Barta bounds for the 3dσ level of ClH¹⁷⁺ at R = 0.4

An electron in ℝ³ has H = −½Δ − 17/r_A − 1/r_B in atomic units, with A and B fixed 0.4 apart. With ξ = (r_A+r_B)/0.4 and η = (r_B−r_A)/0.4, 3dσ is f(ξ)g(η), where f has no node and g has 2 nodes. We enclose its energy E without any integral.

Bounds are rounded outwards (lower ones down, upper ones up). Gaps come from the printed bounds.

For E = −(25/2)p², 2r_Ar_B(H−E) acts on fg as the sum of
X = −(ξ²−1)∂² − 2ξ∂ + p²(ξ²−1) − 7.2ξ and Y = −(1−η²)∂² + 2η∂ + p²(1−η²) − 6.4η.
X's lowest eigenvalue α and Y's third β grow with p and cancel at 3dσ, so α + β ≥ 0 at some p proves E ≥ −(25/2)p². Barta's inequality, applied between the nodes, keeps them within the ranges of Xf/f and Yg/g for trial functions with the right numbers of nodes. These ratios have poles unless Xf and Yg vanish at the nodes.

From below, take p = 1.235, t = (ξ−1)/(ξ+1) in [0,1), and f = (ξ+1)^(1.915) e^(−1.235ξ)h(t). Then Xf/f has the term (2.47×2.915 − 7.2)ξ ≥ 0.00005, and the rest is −6.6451 − 3.6672t − [t(1−t)²h″ + (1 − 3.11t − 2.83t²)h′]/h. Put h = exp(∫v dt) with v = 0.764. That makes the rest
−7.4091 − 1.8749t + 3.3295t² − 0.5837t³,
whose turning and end values are −7.4091 at t = 0, −7.6877 at 0.31 and −6.5381 at 1. Adding the ξ term's 0.00005, α ≥ −7.688.
Put g = (η+0.079)(η−0.801)exp(∫v dη) with v = ℓ + (η+0.079)(η−0.801)(−0.014 + 0.004η), where ℓ ≈ 1.0606 + 0.0474η has the least degree that makes Yg vanish at −0.079 and 0.801. Then Yg/g = 1.5252 − 6.4η − 1.5252η² − (1−η²)(1.1840 + 0.0878η − 0.0206η² + 0.0066η³ + 0.0007η⁴ − 0.0001η⁵ + (2×10⁻⁵)η⁶) + 2η(1.0615 + 0.0573η − 0.0169η² + 0.004η³) − (−7.3831 − 4.3727η − 0.1938η² + 0.0618η³ − 0.016η⁴), the last bracket coming from differentiating the factor (η+0.079)(η−0.801). That is
7.7243 + 0.0079η − 0.0123η² − 0.0143η³ + 0.0027η⁴ + 0.0067η⁵ + 0.0007η⁶ − 0.0001η⁷ + (2×10⁻⁵)η⁸,
whose turning and end values are 7.7153 at η = −1, 7.7253 at 0.23 and 7.7155 at 1. So β ≥ 7.715, α + β ≥ 0.027, and E ≥ −(25/2)(1.235)² ≥ −19.07. Here and below, coefficients are shown rounded, but each step and value uses the exact ones.

From above, take p = 1.15, and f = (ξ+1)^(2.13) e^(−1.15ξ)h(t). Then Xf/f has the term (2.3×3.13 − 7.2)ξ ≤ −0.001, and the rest is −7.029 − 4.537t − [t(1−t)²h″ + (1 − 2.34t − 3.26t²)h′]/h. Put h = exp(∫v dt) with v = 0.8. That makes the rest
−7.829 − 3.305t + 3.888t² − 0.64t³,
whose turning and end values are −7.829 at t = 0, −8.590 at 0.48 and −7.886 at 1. Adding the ξ term's −0.001, α ≤ −7.83.
Put g = (η+0.08)(η−0.8)exp(∫v dη) with v ≈ 1.059 + 0.034η, which makes Yg vanish at −0.08 and 0.8. Then Yg/g = 1.323 − 6.4η − 1.323η² − (1−η²)(1.155 + 0.072η + 0.001η²) + 2η(1.059 + 0.034η) − (−7.432 − 4.283η − 0.136η²)
= 7.600 − 0.072η + 0.036η² + 0.072η³ + 0.001η⁴,
whose turning and end values are 7.636 at η = −1, 7.644 at −0.77, 7.581 at 0.43 and 7.637 at 1. So β ≤ 7.65, α + β ≤ −0.18, and E ≤ −(25/2)(1.15)² ≤ −16.5.

At p = 1.235, α's floor −7.688 becomes −10.32 without the coefficient 0.764. At p = 1.235, β's floor 7.715 becomes 6.91 with the node −0.079 at −0.129, 6.94 with the node −0.079 at −0.029, 4.15 with the node 0.801 at 0.751, 4.11 with the node 0.801 at 0.851, 7.668 without the coefficient −0.014 and 7.702 without the coefficient 0.004. Without (ξ+1)^(1.915), Xf/f would fall like −4.73ξ and give no bound.

Tuning p, the nodes and the polynomials in the two exponents, of the listed degrees in t and η, gives these bounds on E. It starts from a fit to the finite-difference results below. The slack is how far the floors lie under α and β at the true p.
degrees | lower | upper | gap/(−E) | slack under α, β | time
0, 2 | −26.6 | −13.7 | 69% | 3, 0.03 | 50 ms
0, 3 | −26.4 | −13.7 | 68% | 3, 0.004 | 60 ms
1, 4 | −19.0 | −17.2 | 9.6% | 0.08, 0.0004 | 70 ms
1, 5 | −19.0 | −17.2 | 9.6% | 0.08, 9×10⁻⁶ | 80 ms
2, 6 | −18.82 | −18.68 | 0.75% | 0.03, <10⁻⁶ | 90 ms
3, 8 | −18.742 | −18.718 | 0.13% | 0.002, <10⁻⁶ | 0.1 s
4, 10 | −18.7382 | −18.7354 | 0.015% | 0.0006, <10⁻⁶ | 0.1 s

Finite differences, uncertified, give E ≈ −18.7364 and α = −β ≈ −7.707, with g vanishing at η ≈ −0.079 and 0.801.